Weighted clusters for the spin-1 XY model with single-ion anisotropy on a bond-depleted body-centred cubic lattice, J = (1, 1, 1), Δ = 0, D = 2

Spins 1 sit on an infinite body-centred cubic lattice with 1/8 of its bonds removed. Its 3D cell has four sites (A1, A2, B1, B2), and B2(1,0,0) is B2 shifted by (1,0,0) cells. Each cell's 14 bonds form three symmetry classes:
class 1, J₁ = 1: A1–B2, A1–B2(1,0,0), A1–B2(0,−1,0), A1–B2(1,−1,0), A2–B1, A2–B1(−1,0,0), A2–B1(0,1,0), A2–B1(−1,1,0) (making sheets)
class 2, J₂ = 1: A1–B1, A1–B1(1,0,0), A2–B2, A2–B2(−1,0,0) (making chains)
class 3, J₃ = 1: A1–A2(0,0,1), A1–A2(1,0,1) (making chains)
H = Σ J (SˣᵢSˣⱼ + SʸᵢSʸⱼ + Δ SᶻᵢSᶻⱼ) + D Σ (Sᶻᵢ)² counts each bond once, with Δ = 0, D = 2 and ħ = 1. Bound the ground-state energy per site, e.

Bounds are rounded outwards (lower ones down, upper ones up), and the levels in the term-by-term sum down. Gaps and percentages come from the printed numbers.

Let t₁, t₂, t₃ be the means of ⟨SˣSˣ + SʸSʸ⟩ over each class, z₁, z₂, z₃ those of ⟨SᶻSᶻ⟩ over each class and q(A), q(B) those of ⟨(Sᶻ)²⟩ over each letter's sites. Then e = 2t₁ + t₂ + 0.5 t₃ + q(A) + q(B). One bond splits by its total Sᶻ, with levels ±√2, 0, −1, 1, 0. (Sᶻ)² is 0 or 1. Term by term, e ≥ −(7/2) × 1.4143 > −4.9501.

Any state bounds e from above. These repeat a unit along the given cell vectors, perhaps with commuting or disjoint gates on top, so that interval arithmetic can evaluate them on the infinite lattice.
optimized unit | repeated by | e ≤
eight unentangled spins | (1,0,0) (1,−1,−2) (0,1,0) | −2.5728
one 9-site and one 7-site cluster | (1,1,0) (1,−1,0) (1,−1,−2) | −2.6084
one 9-site and one 7-site cluster joined by four 3-site and two 2-site gates | (1,1,0) (1,−1,0) (1,−1,−2) | −2.6235

For Anderson's cluster bound, spread one cell's total couplings, 8 for t₁, 4 for t₂, 2 for t₃, 0 for z₁, 0 for z₂, 0 for z₃, 4 for q(A) and 4 for q(B), over the matching terms in a cluster, to make an operator W. Averaged over its symmetry copies, ⟨W⟩ = 4e in the ground state, so e ≥ λ/4 for its lowest eigenvalue λ. The weights can be tuned, and other terms added with weights that cancel over equivalent places, since neither changes that average. These are four of 28 clusters tried with tuned weights, each the best trade-off of bound and simplicity in its size range, except III, picked as a weaker contrast:
I, A1 with two of its eight neighbours and three further sites: A1, A2(0,0,1), A2(1,0,1), B2(0,0,1), B1(0,0,1), B1(0,1,1)
II, a square with three of its 20 neighbours: A1, B2, A1(−1,0,0), A2(0,0,1), B2(0,−1,0), A2, A2(1,0,0)
III, a class-1 square with three of its 18 neighbours: A1, B2, A1(−1,0,0), B2(0,−1,0), A2(0,0,1), B1(1,0,0), B1(−1,0,0)
IV, a class-1 bond with seven of its twelve neighbours: A1, B2, A1(−1,0,0), A2(0,0,1), B1, A2(1,0,0), B2(1,0,0), A1(0,1,0), A2

The table has certified lower bounds on e, with the number of free weights in brackets. The gap is from a row's best bound to the best trial state's energy, relative to 3.9568, that state's depth below the infinite-temperature energy 4/3.
cluster | sites | bonds by class | equal weights | tuned weights | added pair terms | added three-site terms | gap | seconds
I | 6 | 4+2+2 | −3.0121 | −2.9835 (2) | none free | none free | 9.1% | 1
II | 7 | 4+2+2 | −2.9882 | −2.9322 (5) | −2.9256 (12) | −2.9256 (35) | 7.6% | 2
III | 7 | 4+2+2 | −2.9991 | −2.9645 (2) | none free | none free | 8.6% | 1
IV | 9 | 7+5+2 | −2.9003 | −2.8499 (29) | −2.8460 (58) | not run | 5.6% | 44
On IV, tuned weights close 18% of the gap from −2.9003 and added pair terms 1.4%.

Number the sites of II from 1 to 7. Each row's terms share its weight evenly.
for | terms | equal weight | mean in a ground state of that W | tuned weight
t₁ | 1–2, 2–3 | 4 | −1.042 | 7.9
t₁ | 1–5, 3–5 | 4 | −1.101 | 0.1
t₂ | 2–6, 2–7 | 4 | −1.091 | 4
t₃ | 1–4, 3–4 | 2 | −1.073 | 2
z₁ | 1–2, 2–3 | 0 | −0.086 | −2.4
z₁ | 1–5, 3–5 | 0 | −0.128 | 2.4
z₂ | 2–6, 2–7 | 0 | −0.113 | 0
z₃ | 1–4, 3–4 | 0 | −0.103 | 0
q(A) | 1, 3 | 1.6 | 0.438 | 3.1
q(A) | 4 | 0.8 | 0.356 | 0.3
q(A) | 6, 7 | 1.6 | 0.343 | 0.6
q(B) | 2 | 2 | 0.434 | 3.9
q(B) | 5 | 2 | 0.366 | 0.1
Equal weights let t₁ be −1.101 on 1–5 but −1.042 on the equivalent 1–2. Tuning gives these two terms the weights 0.050 and 4.0, and both means become −1.072 in a mixture of the tuned W's lowest states. For total Sᶻ = 0, 1, 2, 3, 4, W's lowest levels are −11.7299, −11.7175, −11.2079, −10.0559, −8.0653, and no other sector goes below the least of them. With these rounded weights, interval Cholesky factorization proves W ≥ −11.7300, so e ≥ −2.9325. The table's −2.9322 comes from a separate certificate, with the weights tuned to seven decimals.

That optimum still tells apart operators that the lattice makes equivalent. Added terms equalize the set below, the best of up to four tried, using one of the seven further free weights.
added terms | mean beforehand | weight
SˣSˣ + SʸSʸ on 1–3 | 1.006 | −0.59
SˣSˣ + SʸSʸ on 6–7 | 1.087 | 0.59
The 13 earlier weights are now 7.96, 0.04, 4, 2, −2.93, 2.93, 0, 0, 3.64, 0.39, −0.03, 3.78, 0.22. With this rounding, W ≥ −11.7029, so e ≥ −2.9258, a gain of 0.0067. The table's −2.9256 comes from a separate certificate, with all twelve free weights tuned to seven decimals.

The best lower bound is the table's entry for IV with added pair terms, whose certificate isn't printed. So −2.8460 ≤ e ≤ −2.6235, which is 0.0507 to 0.2732 below the unentangled state's −2.5728.
uncertified mean | optimum of cluster IV | best trial state | difference × coefficient in e
t₁ | −1.0514 | −0.9910 | 0.1208
t₂ | −1.0408 | −0.9990 | 0.0418
t₃ | −1.0554 | −0.9817 | 0.0369
z₁ | −0.0734 | −0.0208 | 0.0000
z₂ | −0.0654 | −0.0253 | 0.0000
z₃ | −0.0716 | −0.0115 | 0.0000
q(A) | 0.4161 | 0.4346 | 0.0185
q(B) | 0.4092 | 0.4136 | 0.0044
The last column adds up to 0.2224, which differs from cluster IV's gap of 0.2225 owing to rounding.

Retuning cluster II, without added terms, at other values of D gives these bounds, beside some of its uncertified means:
D | e ≥ | q(A) | q(B)
0.5 | −3.5876 | 0.46 | 0.47
1 | −3.3600 | 0.44 | 0.45
1.5 | −3.1415 | 0.42 | 0.43
2.5 | −2.7321 | 0.39 | 0.39
3 | −2.5415 | 0.37 | 0.37
4 | −2.1886 | 0.34 | 0.33
Used as a trial state at another D, the original ground state has energy e + (0.5 q(A) + 0.5 q(B))(D − 2), which can't be below that row's bound. Since e ≤ −2.6235, D = 4 gives 0.5 q(A) + 0.5 q(B) ≥ (−2.1886 + 2.6235)/2 ≥ 0.217 and D = 0.5 gives 0.5 q(A) + 0.5 q(B) ≤ (−3.5876 + 2.6235)/(−1.5) ≤ 0.643.